Is there a gap in a qutrit chain with the moves 01 ↔ 22 and 02 ↔ 12?

Each site of an infinite chain has the states |0⟩, |1⟩, |2⟩, and H = Σhᵢ, where hᵢ acts on 2 consecutive sites as P₁ + P₂ + (1/2)P₃, with orthogonal projectors on
P₁: |01⟩ + |22⟩
P₂: 3|02⟩ + |12⟩
P₃: |21⟩
Bound Δ, the infimum of the positive spectrum over all finite defects and domain walls between zero-energy states.

All bounds are rounded outwards (lower ones down, upper ones up). The percentage width comes from the printed bounds.

Up to period 3, the repeating patterns on which no term acts are 0 and 1.

Upper bounds. H maps a finite defect in such patterns only to other shapes and positions of it, and any positive level among these is at least Δ. A search of hundreds of defects for low levels gave these examples:
- …111 2 111… and …111 02 111… form a closed class, which stays in place. On it 10H = [[6,3], [3,14]]. Here the lowest level is 1/2.
- …111 0 111…, …111 22 111…, …111 022 111… and …111 00 111… form a closed class, which stays in place. On it 10H = [[5,5,0,0], [5,11,3,0], [0,3,19,5], [0,0,5,5]]. Here the lowest level is (3 − √5)/4 ≤ 0.1910.
- …111 01001 000… belongs to a closed class of 16 shapes, which stays in place. Here the lowest level is at most 0.1561.
- …111 0100001 000… reaches 64 shapes. Keeping 3, 10, 40, 64 of them, always adding the narrowest neighbour (widths up to 7, 7, 8, 8), and minimizing ⟨H²⟩/⟨H⟩, which ignores zero modes, gives Δ ≤ 0.861, 0.445, 0.242, 0.15310.

On 3 sites, h₁+h₂ splits the strings on which it acts into connected classes:
001 022 101 122: [[5,5,0,0], [5,14,0,3], [0,0,5,5], [0,3,5,6]]/10, characteristic polynomial x(x − 1)(2x² − 4x + 1), eigenvalues 0, (2 − √2)/2, 1, (2 + √2)/2
002 012 201 222: [[9,3,0,0], [3,6,0,5], [0,0,5,5], [0,5,5,10]]/10, characteristic polynomial x(x − 1)(10x² − 20x + 7), eigenvalues 0, (10 − √30)/10, 1, (10 + √30)/10
010 220 (and 2 more with this spectrum): [[1,1], [1,1]]/2, eigenvalues 0, 1
011 221: [[1,1], [1,2]]/2, characteristic polynomial 4x² − 6x + 1, eigenvalues (3 − √5)/4, (3 + √5)/4
021 121: [[14,3], [3,6]]/10, eigenvalues 1/2, 3/2
202 212: [[9,3], [3,6]]/10, characteristic polynomial 20x² − 30x + 9, eigenvalues (15 − 3√5)/20, (15 + 3√5)/20
210 (and 1 more with this spectrum): 1/2

Lower bounds. Let εₘ be the least nonzero level of m consecutive terms with open ends. Terms more than 1 apart commute, so their products are ≥ 0, and ‖h‖ ≤ 1. Squaring the block and adding its translates, as Knabe did, then gives Δ ≥ (mεₘ − 1)/(m − 1). Gosset and Mozgunov's weights j(m + 1 − j) on the terms give (75/77)(ε₈ − 1/15) at m = 8. More flexibly, a semidefinite program makes Σᵢⱼhᵢhⱼ/(m − |i − j|) − γΣhᵢ/m + Y⊗1 − 1⊗Y ≥ 0 on the block, where Y acts on the excited states of m − 1 terms, within each class of strings that they connect. Over all translates Y cancels and only distant products are missing, so H² ≥ γH and Δ ≥ γ.
m | largest matrix | εₘ ≥ | in the class of | Knabe | Gosset–Mozgunov | unknowns in Y | γ | seconds
2 | 4 | 0.1909 | 011 | none | none | 3 | fails (≈ −0.16) | 0.02
3 | 8 | 0.1710 | 0102 | none | none | 26 | 0.114 | 0.07
4 | 16 | 0.1560 | 01001 | none | none | 155 | 0.1491 | 0.2
5 | 32 | 0.1560 | 001001 | none | 0.0143 | 814 | 0.15211 | 0.7
6 | 64 | 0.1530 | 0100001 | none | 0.0475 | 4087 | 0.15254 | 15
7 | 128 | 0.1530 | 00100001 | 0.0118 | 0.0696 | – | not run | 0.5
8 | 256 | 0.1528 | 010000001 | 0.0317 | 0.0838 | – | not run | 1

What mattered at m = 5. Each version of that inequality is limited by a worst block state (uncertified), whose products at distance 0, 1, … add up to about the best γ, in units of its energy. With Y = 0 it has 9, 31, 33, 19, 8% of its energy on successive terms (averaged over degenerate states), whereas Y forces equal shares.
version | % of its energy in the leading parts of h | products by distance | γ
Y = 0 | P₃: 45, P₁: 33, P₂: 22 | 0.7732, −0.7709, 0.0124, 0.0010, ≈0 | 0.0157
no products beyond distance 1 | P₁: 48, P₂: 34, P₃: 18 | 0.9123, −0.8866 | 0.0256
full | P₃: 48, P₁: 34, P₂: 18 | 0.758, −0.633, 0.027, 0.001, 0.0001 | 0.15211

So 0.15254 ≤ Δ ≤ 0.15310, a width of 0.37% of the upper bound.